Which occupied and virtual blocks of T1 and T2 matter: 10 electrons in 7 orbitals of SiF⁻ at 1.80 Å

SiF⁻, with its nuclei 1.80 Å apart along z. We keep 10 electrons in 7 localized ROHF/cc-pVDZ orbitals of the triplet, and freeze the other 14. Filled in the mean field: 1 = σ(Si–F), 2 = px(F), 3 = py(F), 4 = s(Si). Half filled: 5 = px(Si), 6 = py(Si). Empty: 7 = σ*(Si–F).

H = Σ h_pq E_pq + ½ Σ (pq|rs)(E_pq E_rs − δ_qr E_ps), where E_pq = a_p†a_q + b_p†b_q, and a and b annihilate up and down electrons. Our bounds are for this finite model, defined by these rounded integrals, with h_pq = h_qp, (pq|rs) = (qp|rs) = (rs|pq) and all others zero. Repulsion integrals under 4 were replaced by their mean field. All energies are in millihartree.
h11 = −5724, h22 = −5074, h33 = −5074, h44 = −2770, h55 = −2483, h66 = −2483, h77 = −3157, h14 = −167, h17 = 720, h25 = 346, h36 = 346, h47 = −389
(11|11) = 946, (11|22) = 762, (11|33) = 762, (11|44) = 278, (11|55) = 284, (11|66) = 284, (11|77) = 473, (22|22) = 842, (22|33) = 760, (22|44) = 235, (22|55) = 255, (22|66) = 249, (22|77) = 397, (33|33) = 842, (33|44) = 235, (33|55) = 249, (33|66) = 255, (33|77) = 397, (44|44) = 408, (44|55) = 346, (44|66) = 346, (44|77) = 342, (55|55) = 335, (55|66) = 298, (55|77) = 309, (66|66) = 335, (66|77) = 309, (77|77) = 384
(12|12) = 87, (13|13) = 87, (14|14) = 6, (17|17) = 97, (23|23) = 41, (25|25) = 19, (27|27) = 15, (36|36) = 19, (37|37) = 15, (45|45) = 74, (46|46) = 74, (47|47) = 55, (56|56) = 19, (57|57) = 19, (67|67) = 19
(11|14) = 16, (11|17) = −188, (11|25) = −71, (11|36) = −71, (11|47) = 80, (22|14) = 8, (22|17) = −164, (22|25) = −95, (22|36) = −82, (22|47) = 64, (33|14) = 8, (33|17) = −164, (33|25) = −82, (33|36) = −95, (33|47) = 64, (44|17) = 33, (44|25) = 15, (44|36) = 15, (44|47) = −21, (55|17) = 18, (55|25) = 12, (55|36) = 7, (55|47) = 6, (66|17) = 18, (66|25) = 7, (66|36) = 12, (66|47) = 6, (77|14) = 10, (77|17) = −24, (77|25) = −11, (77|36) = −11, (77|47) = 26
(12|15) = −8, (12|27) = −21, (12|45) = 12, (12|57) = 15, (13|16) = −8, (13|37) = −21, (13|46) = 12, (13|67) = 15, (14|17) = 8, (14|47) = 15, (15|27) = 6, (15|57) = 4, (16|37) = 6, (16|67) = 4, (17|25) = 33, (17|36) = 33, (17|47) = −7, (23|26) = −6, (23|35) = −6, (24|45) = 9, (24|57) = 4, (25|36) = 16, (27|45) = 8, (27|57) = 4, (34|46) = 9, (34|67) = 4, (37|46) = 8, (37|67) = 4, (45|57) = 10, (46|67) = 10

We want the energy E of the lowest triplet to within 0.04, using only some blocks of the three-index conditions. A block takes each factor from one class of the mean field's orbitals: occupied (o), {1,2,3,4}; singly occupied (s), {5,6}; virtual (v), {7}. The variational 2-RDM (two-electron reduced density matrix) lower bound, or bootstrap, is a semidefinite program. Its unknowns are the one- and two-body moments (expectation values), and it minimizes ⟨H⟩ under conditions that the true state meets. The moments that it finds, the minimizer, need not be those of any state. They can be taken real, and averaged over spin rotations and the changes of orbitals' signs that leave H unchanged. For an open shell, averaging over rotations makes the program smaller but the bound weaker. We start with the sum rules ⟨N⟩ = 10, ⟨E_pq N⟩ = 10⟨E_pq⟩ and ⟨S²⟩ = 2, and with ⟨O†O⟩ ≥ 0 for every O that removes two electrons (the P condition), adds two (Q) or moves one (G). At each step we try further conditions, shortlist them, and from that list keep the cheapest that meets the target, or else the cheapest that gains at least nine tenths as much as the best. A new block can be a matrix of its own, or share one with other blocks, which adds the entries between them. If it joins the last matrix that we kept, we count only the rise in cost.

For orbital 1, say, α1 = a1†a1, β1 = b1†b1, α1′ = 1 − α1, n1 = E11, m1 = 2 − n1, q1 = n1 − 1, and z1, s1 and d1 project on zero, single and double occupation. A configuration lists the number of electrons in each orbital. The upper bound comes from a trial state, here the lowest triplet eigenvector, at −22909.047. Its main configurations, with their weights rounded down, are 2222110 98.9%, 2220112 0.32%, 0222112 0.20%, 2221111 0.15%, 1122211 0.07%, 1212121 0.07%. Numbers are computed in floating point unless they are called proved. Proved bounds are rounded outwards. Unproved energies and gains can be off by 1 in their last digit, as we round them so that they add up. Working uses the printed numbers, an expectation value given without working uses the unrounded moments, and a 0 may be a small number rounded.

Step 1. P, Q and G give −22910.376, which leaves a gap of 1.329. We show a few of the moments, rounded, in units of 10⁻⁵. We mostly pick ones that differ a lot from the trial state's, or that a test below depends on.
moment | meaning | trial state | minimizer
s5 | px(Si) singly occupied | 99819 | 99472
s6 | py(Si) singly occupied | 99819 | 99472
z4 | s(Si) empty | 331 | 557
m1n7 | holes in σ(Si–F) times electrons in σ*(Si–F) | 1111 | 1290
m4n7 | holes in s(Si) times electrons in σ*(Si–F) | 1621 | 2370
E74 | an electron from s(Si) to σ*(Si–F) | 462 | 337
E74² | a pair from s(Si) to σ*(Si–F) | −11438 | −13433
Against the trial state, the minimizer changes the terms of H that move no electrons by +1.97. Among the others, it saves most on moving a pair from s(Si) to σ*(Si–F) (−1.10), then an electron from s(Si) to σ*(Si–F) (−0.53), then a pair from σ(Si–F) to σ*(Si–F) (−0.38).

To find the numbered tests, we scan thousands of simple three-index inequalities at the minimizer, and pick a few that it breaks, favouring short ones with a large estimated gain.

Erdahl's T2 condition is ⟨O†O + OO†⟩ ≥ 0 for any sum O of products of a creator followed by two annihilators. The three-body terms cancel.
(1) This tests the amplitude for moving a pair from σ(Si–F) to σ*(Si–F) with the T2 operators u = b1†a4a7, v = b4†a4a7 and w = b7†a1a4, writing (u,v) for ⟨u†v + vu†⟩.
(u,u) = ⟨β1′α4α7 + β1α4′α7′⟩ = ⟨α4′ − β1′α4′ + β1′α7 − α4′α7⟩ = 601 − 64 + 285 − 600 = 222
(v,v) = ⟨α4β4′α7 + α4′β4α7′⟩ = ⟨α4′ − α4′β4′ − α4′α7 + β4′α7⟩ = 601 − 557 − 600 + 585 = 29
(w,w) = ⟨α1α4β7′ + α1′α4′β7⟩ = ⟨1 − α1′ − α4′ − β7 + α1′α4′ + α1′β7 + α4′β7⟩ = 100000 − 362 − 601 − 888 + 76 + 285 + 585 = 99095
(u,v) = ⟨b4†b1α4′ − b4†b1α7⟩ = 106 − 143 = −37
(u,w) = ⟨a7†b7†b1a1⟩ = −4724
(v,w) = ⟨a7†b7†b4a1⟩ = 1551
For O = 16u − 15v + w, (O,O) = 256(222) + 225(29) + 99095 − 480(−37) + 32(−4724) − 30(1551) = −17486, which is impossible. The trial state gives 41974.

T1 is like T2, but for products of three annihilators.
(2) This tests the amplitude for moving an electron from σ(Si–F) to s(Si) with the T1 operators u = a1b4a7, v = b1a4a7 and w = a4b4a7.
(u,u) = ⟨α1β4α7 + α1′β4′α7′⟩ = ⟨α7 + α1′β4′ − α1′α7 − β4′α7⟩ = 888 + 64 − 360 − 585 = 7
(v,v) = ⟨β1α4α7 + β1′α4′α7′⟩ = ⟨α7 + β1′α4′ − β1′α7 − α4′α7⟩ = 888 + 64 − 285 − 600 = 67
(w,w) = ⟨α4β4α7 + α4′β4′α7′⟩ = ⟨α7 + α4′β4′ − α4′α7 − β4′α7⟩ = 888 + 557 − 600 − 585 = 260
(u,v) = ⟨−a1†b4†b1a4⟩ = 12
(u,w) = ⟨−a4†a1β4′ + a4†a1α7⟩ = −106 + 173 = 67
(v,w) = ⟨b4†b1α4′ − b4†b1α7⟩ = 106 − 143 = −37
For O = 3u − v − w, (O,O) = 9(7) + 67 + 260 − 6(12) − 6(67) + 2(−37) = −158, which is impossible. The trial state gives 814.

A condition's cost is its number of Lagrange multipliers: one for an equation or inequality, and r(r + 1)/2 for each spin block with r rows, which makes 3724 for P, Q and G. Its least eigenvalue is that of its matrix at the current minimizer, in the moments' units, with a row for each distinct product of operators. Its gain is the rise in the bound when we add it and solve again.
condition | cost | least eigenvalue | gain
T1 on ooo | 220 | 98986 | 0.000
T1 on oos | 606 | 49450 | 0.000
T1 on oov | 157 | −24 | 0.022
T1 on oss | 146 | 171 | 0.000
T1 on osv | 172 | −66 | 0.036
T1 on ovv | 10 | 160 | 0.000
T1 on sss | 3 | 186 | 0.000
T1 on ssv | 11 | 208 | 0.000
T1 on svv | 3 | 49956 | 0.000
T2 on o†oo | 2380 | −43 | 0.019
T2 on o†os | 2608 | −185 | 0.067
T2 on o†ov | 664 | −20 | 0.008
T2 on o†ss | 146 | 34 | 0.000
T2 on o†sv | 172 | 49409 | 0.000
T2 on o†vv | 10 | 99035 | 0.000
T2 on s†oo | 606 | 49357 | 0.000
T2 on s†os | 664 | 134 | 0.000
T2 on s†ov | 172 | −121 | 0.096
T2 on s†ss | 39 | 140 | 0.000
T2 on s†sv | 46 | 140 | 0.000
T2 on s†vv | 3 | 49866 | 0.000
T2 on v†oo | 157 | 98986 | 0.000
T2 on v†os | 172 | 49447 | 0.000
T2 on v†ov | 46 | 1.6 | 0.000
T2 on v†ss | 11 | 118 | 0.000
T2 on v†sv | 13 | −59 | 0.009
T2 on v†vv | 1 | 888 | 0.000
We keep T2 on s†ov, and the gap falls to 1.233.

Step 2.
moment | meaning | trial state | minimizer
d7 | σ*(Si–F) doubly occupied | 612 | 752
s5 | px(Si) singly occupied | 99819 | 99571
s6 | py(Si) singly occupied | 99819 | 99571
m4n7 | holes in s(Si) times electrons in σ*(Si–F) | 1621 | 2210
E74² | a pair from s(Si) to σ*(Si–F) | −11438 | −12960

(3) This tests the amplitude for moving a pair from σ(Si–F) to σ*(Si–F) with the T1 operators u = a4a7b7, v = a4a6b6 and w = a1b1a4.
(u,u) = ⟨α4α7β7 + α4′α7′β7′⟩ = ⟨α4′ − α4′α7 − α4′β7 + α7β7⟩ = 572 − 555 − 550 + 752 = 219
(v,v) = ⟨α4α6β6 + α4′α6′β6′⟩ = ⟨α4′ − α4′α6 − α4′β6 + α6β6⟩ = 572 − 353 − 372 + 376 = 223
(w,w) = ⟨α1β1α4 + α1′β1′α4′⟩ = ⟨1 − α1′ − β1′ − α4′ + α1′β1′ + α1′α4′ + β1′α4′⟩ = 100000 − 353 − 353 − 572 + 235 + 70 + 54 = 99081
(u,v) = ⟨a7†b7†b6a6⟩ = −58
(u,w) = ⟨a7†b7†b1a1⟩ = −4758
(v,w) = ⟨a6†b6†b1a1⟩ = 6
For O = 20u + 5v + w, (O,O) = 400(219) + 25(223) + 99081 + 200(−58) + 40(−4758) + 10(6) = −9604, which is impossible. The trial state gives 23309.

(4) This tests the amplitude for moving an electron from s(Si) to σ*(Si–F) with the T2 operators u = b7†b5a7, v = b1†a1b5 and w = b7†b4a5.
(u,u) = ⟨β5α7β7′ + β5′α7′β7⟩ = ⟨β7 + β5α7 − β5β7 − α7β7⟩ = 854 + 502 − 549 − 752 = 55
(v,v) = ⟨α1β1′β5 + α1′β1β5′⟩ = ⟨α1′ − α1′β1′ − α1′β5 + β1′β5⟩ = 353 − 235 − 229 + 215 = 104
(w,w) = ⟨β4α5β7′ + β4′α5′β7⟩ = ⟨α5 − β4′α5 + β4′β7 − α5β7⟩ = 50162 − 372 + 555 − 502 = 49843
(u,v) = ⟨a1†b7†b1a7⟩ = 76
(u,w) = ⟨a7†b5†b4a5⟩ = −1791
(v,w) = 0
For O = 20u − 10v + w, (O,O) = 400(55) + 100(104) + 49843 − 400(76) + 40(−1791) − 20(0) = −19797, which is impossible. The trial state gives 57271.

From here on we list a block on its own only if its least eigenvalue is negative, and among the six lowest for single blocks. We try only a few shared matrices: up to five that add a block to the last matrix that we kept and, from step 3, up to two that pair new blocks of the other type, T1 or T2. Where there are more to choose from, we compare their least eigenvalues, and favour low ones. We solve with 31 conditions, and list 9.
condition | cost | least eigenvalue | gain
T1 on oov | 157 | −13 | 0.004
T2 on o†oo | 2380 | −23 | 0.003
T2 on o†os | 2608 | −70 | 0.018
T2 on o†ov | 664 | −16 | 0.002
T2 on s†ov and o†oo in one matrix | 3596 | −23 | 0.035
T2 on s†ov and o†os in one matrix | 3888 | −70 | 0.020
T2 on s†ov and o†ov in one matrix | 1304 | −25 | 0.022
T2 on s†ov and s†oo in one matrix | 1214 | −111 | 0.148
T2 on s†ov and s†vv in one matrix | 35 | −49 | 0.046
We keep T2 on s†ov and s†oo in one matrix, and the gap falls to 1.085.

Step 3. The unit is now 10⁻⁴.
moment | meaning | trial state | minimizer
q5 | excess electrons in px(Si) | 17 | 32
s5 | px(Si) singly occupied | 9982 | 9963
s6 | py(Si) singly occupied | 9982 | 9963
E71² | a pair from σ(Si–F) to σ*(Si–F) | −905 | −952
E74² | a pair from s(Si) to σ*(Si–F) | −1144 | −1289

We solve with 32 conditions, and list 9.
condition | cost | least eigenvalue | gain
T1 on oov | 157 | −0.41 | 0.000
T2 on o†os | 2608 | −2.2 | 0.001
T2 on s†ov, s†oo and o†oo in one matrix | 5932 | −3.2 | 0.052
T2 on s†ov, s†oo and o†os in one matrix | 6320 | −2.4 | 0.002
T2 on s†ov, s†oo and o†ov in one matrix | 2520 | −2.8 | 0.037
T2 on s†ov, s†oo and s†vv in one matrix | 99 | −2.2 | 0.025
T2 on s†ov, s†oo and v†oo in one matrix | 1045 | −0.48 | 0.008
T1 on oov and ovv in one matrix | 231 | −1.0 | 0.002
T1 on oov and ssv in one matrix | 238 | −0.76 | 0.002
We keep T2 on s†ov, s†oo and o†oo in one matrix, and the gap falls to 1.033.

Step 4.
moment | meaning | trial state | minimizer
q5 | excess electrons in px(Si) | 17 | 33
s5 | px(Si) singly occupied | 9982 | 9963
s6 | py(Si) singly occupied | 9982 | 9963
E71² | a pair from σ(Si–F) to σ*(Si–F) | −905 | −951
E74² | a pair from s(Si) to σ*(Si–F) | −1144 | −1269
Against the trial state, the minimizer changes the terms of H that move no electrons by +1.36. Among the others, it saves most on moving a pair from s(Si) to σ*(Si–F) (−0.69), then a pair from σ(Si–F) to σ*(Si–F) (−0.44), then an electron from s(Si) to σ*(Si–F) (−0.33).

We solve with 31 conditions, and list 10.
condition | cost | least eigenvalue | gain
T1 on oov | 157 | −0.07 | 0.000
T2 on o†os | 2608 | −0.54 | 0.000
T2 on o†ov | 664 | −0.52 | 0.000
T2 on s†ov, s†oo, o†oo and o†os in one matrix | 11184 | −1.7 | 0.003
T2 on s†ov, s†oo, o†oo and o†ov in one matrix | 4952 | −2.7 | 0.057
T2 on s†ov, s†oo, o†oo and o†vv in one matrix | 458 | −3.2 | 0.032
T2 on s†ov, s†oo, o†oo and s†vv in one matrix | 227 | −2.4 | 0.037
T2 on s†ov, s†oo, o†oo and v†ov in one matrix | 1118 | −3.7 | 0.034
T1 on oov and ovv in one matrix | 231 | −0.90 | 0.001
T1 on oov and ssv in one matrix | 238 | −0.46 | 0.000
We keep T2 on s†ov, s†oo, o†oo and o†ov in one matrix, and the gap falls to 0.976.

Step 5.
moment | meaning | trial state | minimizer
m4 | holes in s(Si) | 92 | 113
s5 | px(Si) singly occupied | 9982 | 9960
s6 | py(Si) singly occupied | 9982 | 9960
E74 | an electron from s(Si) to σ*(Si–F) | 46 | 35
E74² | a pair from s(Si) to σ*(Si–F) | −1144 | −1254

We solve with 30 conditions, and list 8.
condition | cost | least eigenvalue | gain
T2 on o†os | 2608 | −1.7 | 0.001
T2 on s†ov, s†oo, o†oo, o†ov and o†os in one matrix | 13744 | −3.3 | 0.031
T2 on s†ov, s†oo, o†oo, o†ov and o†vv in one matrix | 586 | −1.8 | 0.026
T2 on s†ov, s†oo, o†oo, o†ov and s†vv in one matrix | 291 | −2.4 | 0.043
T2 on s†ov, s†oo, o†oo, o†ov and v†oo in one matrix | 2821 | −3.2 | 0.066
T2 on s†ov, s†oo, o†oo, o†ov and v†ov in one matrix | 1438 | −3.3 | 0.038
T1 on oov and ovv in one matrix | 231 | 0.40 | 0.000
T1 on oov and ssv in one matrix | 238 | 1.2 | 0.000
We keep T2 on s†ov, s†oo, o†oo, o†ov and v†oo in one matrix, and the gap falls to 0.910.

Step 6.
moment | meaning | trial state | minimizer
m4 | holes in s(Si) | 92 | 114
s5 | px(Si) singly occupied | 9982 | 9962
s6 | py(Si) singly occupied | 9982 | 9962
E74 | an electron from s(Si) to σ*(Si–F) | 46 | 32
E74² | a pair from s(Si) to σ*(Si–F) | −1144 | −1246

We solve with 29 conditions, and list 7.
condition | cost | least eigenvalue | gain
T2 on s†ov, s†oo, o†oo, o†ov, v†oo and o†os in one matrix | 14960 | −3.5 | 0.075
T2 on s†ov, s†oo, o†oo, o†ov, v†oo and s†os in one matrix | 6840 | −2.7 | 0.071
T2 on s†ov, s†oo, o†oo, o†ov, v†oo and s†sv in one matrix | 1590 | −2.8 | 0.051
T2 on s†ov, s†oo, o†oo, o†ov, v†oo and v†ov in one matrix | 1590 | −3.4 | 0.053
T2 on s†ov, s†oo, o†oo, o†ov, v†oo and v†sv in one matrix | 785 | −2.6 | 0.016
T1 on oov and ovv in one matrix | 231 | −0.82 | 0.002
T1 on oov and osv in one matrix | 633 | −0.35 | 0.000
We keep T2 on s†ov, s†oo, o†oo, o†ov, v†oo and s†os in one matrix, and the gap falls to 0.839.

Step 7.
moment | meaning | trial state | minimizer
q5 | excess electrons in px(Si) | 17 | 31
s5 | px(Si) singly occupied | 9982 | 9963
s6 | py(Si) singly occupied | 9982 | 9963
E71² | a pair from σ(Si–F) to σ*(Si–F) | −905 | −938
E74² | a pair from s(Si) to σ*(Si–F) | −1144 | −1212
Against the trial state, the minimizer changes the terms of H that move no electrons by +1.17. Among the others, it saves most on moving a pair from s(Si) to σ*(Si–F) (−0.38), then a pair from σ(Si–F) to σ*(Si–F) (−0.32), then an electron from s(Si) to σ*(Si–F) (−0.27).

We solve with 28 conditions, and list 8.
condition | cost | least eigenvalue | gain
T1 on oov | 157 | −0.18 | 0.000
T2 on s†ov, s†oo, o†oo, o†ov, v†oo, s†os and o†os in one matrix | 17520 | −3.4 | 0.153
T2 on s†ov, s†oo, o†oo, o†ov, v†oo, s†os and o†vv in one matrix | 778 | −2.9 | 0.051
T2 on s†ov, s†oo, o†oo, o†ov, v†oo, s†os and s†vv in one matrix | 387 | −2.3 | 0.047
T2 on s†ov, s†oo, o†oo, o†ov, v†oo, s†os and v†ov in one matrix | 1910 | −3.8 | 0.088
T2 on s†ov, s†oo, o†oo, o†ov, v†oo, s†os and v†sv in one matrix | 945 | −3.8 | 0.039
T1 on oov and ovv in one matrix | 231 | −1.0 | 0.002
T1 on oov and osv in one matrix | 633 | −0.82 | 0.001
We keep T2 on s†ov, s†oo, o†oo, o†ov, v†oo, s†os and o†os in one matrix, and the gap falls to 0.686.

We stop here, at our limit of seven steps.

T2′ extends T2 by letting each of its two squares add its own single annihilators, on any of the same orbitals, to O.
These seven additions cost 39451, and fall short of the target. For comparison, P, Q and G would leave 0.880 with all of T1 at a cost of 6958, or 0.068 with all of T2′ at a cost of 74781.

For the member of the multiplet with Sz = S, which S₊ annihilates, instead of the average over rotations, P, Q and G alone would cost 10675 and leave an energy gap of 0.082.

For the conditions that we kept, the Lagrange multipliers write H as a constant plus terms with nonnegative expectation values (a sum-of-squares certificate, too long to print). Rounding them and the trial state, checking in exact arithmetic and rounding the result outwards proves −22909.734 ≤ E ≤ −22909.047.
Evaluating the certificate in the trial state shows where the remaining gap is, rounded so as to add up: 0.021 in P, 0.160 in Q, 0.185 in G and 0.320 in T2 on s†ov, s†oo, o†oo, o†ov, v†oo, s†os and o†os in one matrix.